Moment hierarchy for the mixed-field Ising antiferromagnet on a modulated checkerboard lattice, J = (0.8, 0.4, 0.4, 1), g = 3, h = 0.6

Spins 1/2 with Pauli matrices X, Y, Z sit on an infinite checkerboard lattice with a periodic pattern of couplings. Its 2D cell has eight sites (A1 to A8), and A4(0,1) is A4 shifted by (0,1) cells. Each cell's 24 bonds form four symmetry classes:
class 1, J₁ = 0.8: A1–A4(0,1), A2–A5, A3–A6(0,1), A7–A8 (making dimers)
class 2, J₂ = 0.4: A1–A5, A1–A7(−1,1), A2–A3, A2–A4, A3–A8, A4–A8, A5–A6(−1,1), A6–A7 (making squares)
class 3, J₃ = 0.4: A1–A3, A2–A7(−1,0), A4–A6, A5–A8(−1,0) (making dimers)
class 4, J₄ = 1: A1–A2, A1–A2(0,1), A3–A5, A3–A5(1,0), A4–A7, A4–A7(−1,0), A6–A8, A6–A8(0,−1) (making chains)
H = Σ J ZᵢZⱼ − h Σ Xᵢ − g Σ Zᵢ counts each bond once, with g = 3 and h = 0.6. Bound the ground-state energy per site, e.

Bounds and proved ranges are rounded outwards (lower ends down, upper ends up), and a tiny safety margin can shift even round values. Gaps and percentages come from the printed numbers.

Let z₁, z₂, z₃, z₄ be the means of ⟨ZZ⟩ over each class, x that of ⟨X⟩ over the sites and m that of ⟨Z⟩ over the sites. Then e = 0.4 z₁ + 0.4 z₂ + 0.2 z₃ + z₄ − 0.6 x − 3m. Squares give a first bound. Products are symmetrized, so that anticommuting strings cancel, and a string outside H is bounded by ±1.
Call A1 site 0 and A4(0,1), A5, A7(−1,1), A3, A2, A2(0,1) sites 1 to 6, with T₁ = Z₀Z₁, T₂ = Z₀Z₂+Z₀Z₃, T₃ = Z₀Z₄, T₄ = Z₀Z₅+Z₀Z₆, T₅ = X₀ and T₆ = Z₀. For V = −1.06 − 0.26 T₁ − 0.08 T₂ − 0.12 T₃ − 0.35 T₄ + 0.43 T₅ + T₆,
  0 ≤ V² = 1.1236 + 0.5512 T₁ + 0.1696 T₂ + 0.2544 T₃ + 0.742 T₄ − 0.9116 T₅ − 2.12 T₆ + 0.0676 T₁² + 0.0416 T₁T₂ + 0.0624 T₁T₃ + 0.182 T₁T₄ − 0.2236 T₁T₅ − 0.52 T₁T₆ + 0.0064 T₂² + 0.0192 T₂T₃ + 0.056 T₂T₄ − 0.0688 T₂T₅ − 0.16 T₂T₆ + 0.0144 T₃² + 0.084 T₃T₄ − 0.1032 T₃T₅ − 0.24 T₃T₆ + 0.1225 T₄² − 0.301 T₄T₅ − 0.7 T₄T₆ + 0.1849 T₅² + 0.86 T₅T₆ + T₆².
On average T₁ = z₁, T₂ = 2z₂, T₃ = z₃, T₄ = 2z₄, T₅ = x, T₆ = m, T₁² = 1, T₁T₂ ≤ 1 + z₄, T₁T₃ ≤ 1, T₁T₄ ≤ 1 + z₂, T₁T₅ = 0, T₁T₆ = m, T₂² ≤ 4, T₂T₃ ≤ 1 + z₄, T₂T₄ ≤ 2 + z₁ + z₃, T₂T₅ = 0, T₂T₆ = 2m, T₃² = 1, T₃T₄ ≤ 1 + z₂, T₃T₅ = 0, T₃T₆ = m, T₄² ≤ 4, T₄T₅ = 0, T₄T₆ = 2m, T₅² = 1, T₅T₆ = 0 and T₆² = 1, so 0.6072 z₁ + 0.6052 z₂ + 0.3104 z₃ + 1.5448 z₄ − 0.9116 x − 4.6 m ≥ −3.4073.
Multiplying by 15/23 gives e ≥ −2.22216 + R, with the remainder R = 0.004 z₁ + 0.00531 z₂ − 0.00244 z₃ − 0.00748 z₄ − 0.00548 x (rounded away from zero). Since z₁ ≥ −1, z₂ ≥ −1, z₃ ≤ 1, z₄ ≤ 1 and x ≤ 1, R ≥ −0.02471. So e ≥ −2.2469.

Any state bounds e from above. These repeat a unit along the given cell vectors, perhaps with commuting or disjoint gates on top, so that interval arithmetic can evaluate them on the infinite lattice.
optimized unit | repeated by | e ≤
eight unentangled spins | (1,0) (0,1) | −1.6553
eight spins with 24 commuting gates exp(−iθSᶻSᶻ), one a bond, in local axes | (1,0) (0,1) | −1.6847
one 16-site cluster | (1,1) (1,−1) | −1.6722
one 16-site cluster joined by four 4-site gates | (1,1) (1,−1) | −1.6993

The matrix ⟨P†Q⟩ over any list of operators is positive semidefinite in every state. A ground state averaged over symmetries keeps its energy, so entries can be equated under translations and 8 point operations, and many vanish or coincide by spin symmetries and time reversal. Optimizing over the remaining entries, or moments, is a semidefinite program, whose dual certificate is verified in interval arithmetic. The list is centred on A1, with 1 included, and reach is the sum of an operator's sites' distances from the centre, in bonds. For example, with A1, A4(0,1), A5, A3 as sites 0 to 3, the matrix's real part includes
P \ Q | Z₀ | Z₁ | Z₂ | Z₃ | iY₀
Z₀ | 1 | z₁ | z₂ | z₃ | x
Z₁ | z₁ | 1 | ⟨Z₁Z₂⟩ | ⟨Z₁Z₃⟩ | 0
Z₂ | z₂ | ⟨Z₁Z₂⟩ | 1 | z₄ | 0
Z₃ | z₃ | ⟨Z₁Z₃⟩ | z₄ | 1 | 0
iY₀ | x | 0 | 0 | 0 | 1

rung | operators added (how many) | moments | e ≥ | relative gap to −1.6993 | seconds
1 | X, Y, Z to reach 1 (21); H's own bond strings to reach 1 (6) | 98 | −1.7570 | 3.4% | <0.1
2 | X, Y, Z to reach 2 (69); H's own bond strings to reach 2 (12) | 434 | −1.7488 | 2.9% | 0.2
3 | other Pauli strings on bonds to reach 1 (48) | 1307 | −1.7241 | 1.5% | 1
4 | H's own bond strings to reach 4 (52); other Pauli strings on bonds to reach 2 (96) | 3692 | −1.7212 | 1.3% | 18

Starting from rung 3's −1.7241, each group of operators is either dropped or extended by one shell, and the extensions' gains were used to choose rung 4:
operators | e ≥ if dropped | next reach (how many) | moments | e ≥ if extended
X, Y, Z | −1.7732 | 3 (141) | 2673 | −1.7226
H's own bond strings | −1.7257 | 3 (30) | 1824 | −1.7231
other Pauli strings on bonds | −1.7488 | 2 (96) | 2593 | −1.7223
Dropping X, Y, Z costs most, 0.0491 or 198% of that rung's gap. Of the extensions that were run, that of other Pauli strings on bonds gains most, 0.0018 or 7.3% of that rung's gap.

Rung 4 raises the −2.2469 worked out above to −1.7212, with a separate certificate that isn't printed. So −1.7212 ≤ e ≤ −1.6993, which is 0.0440 to 0.0659 below the unentangled state's −1.6553. Diagonalizing 16 sites with periods (1,1) (1,−1) gives an uncertified −1.7152. Minimizing and maximizing a mean under rung 3 and e ≤ −1.6993 bounds it too.
symmetry-averaged mean | rung 4, uncertified | best trial state | proved range
z₁ | 0.032 | 0.068 | −0.212 to 0.249
z₂ | 0.196 | 0.238 | 0.004 to 0.382
z₃ | 0.099 | 0.135 | not run
z₄ | 0.003 | 0.041 | not run
x | 0.646 | 0.672 | not run
m | 0.483 | 0.495 | 0.369 to 0.587
ZZ on A1–A6(0,1) (2 steps) | 0.315 | not run | −0.114 to 0.702
ZZ on A1–A6(−1,1) (2 steps) | 0.315 | not run | −0.191 to 0.717
ZZ on A1–A1(1,0) (3 steps) | 0.286 | not run | −0.366 to 0.775
ZZ on A1–A7 (3 steps) | 0.319 | not run | not run
ZZ on A1–A1(1,1) (4 steps) | 0.307 | not run | not run

At other values of h, rung 3 and a state with commuting gates, its repeating unit and angles chosen afresh for each row, give these bounds, beside some of the rung's uncertified means:
h | e ≥ | e ≤ | relative gap | x | ZZ on A1–A6(0,1)
0 | −1.5001 | −1.4999 | 0.013% | 0.00 | 0.39
0.2 | −1.5244 | −1.5187 | 0.38% | 0.27 | 0.34
0.4 | −1.6059 | −1.5773 | 1.8% | 0.52 | 0.33
0.8 | −1.8604 | −1.8216 | 2.1% | 0.71 | 0.29
1 | −2.0078 | −1.9785 | 1.5% | 0.76 | 0.27
1.4 | −2.3226 | −2.3058 | 0.73% | 0.81 | 0.24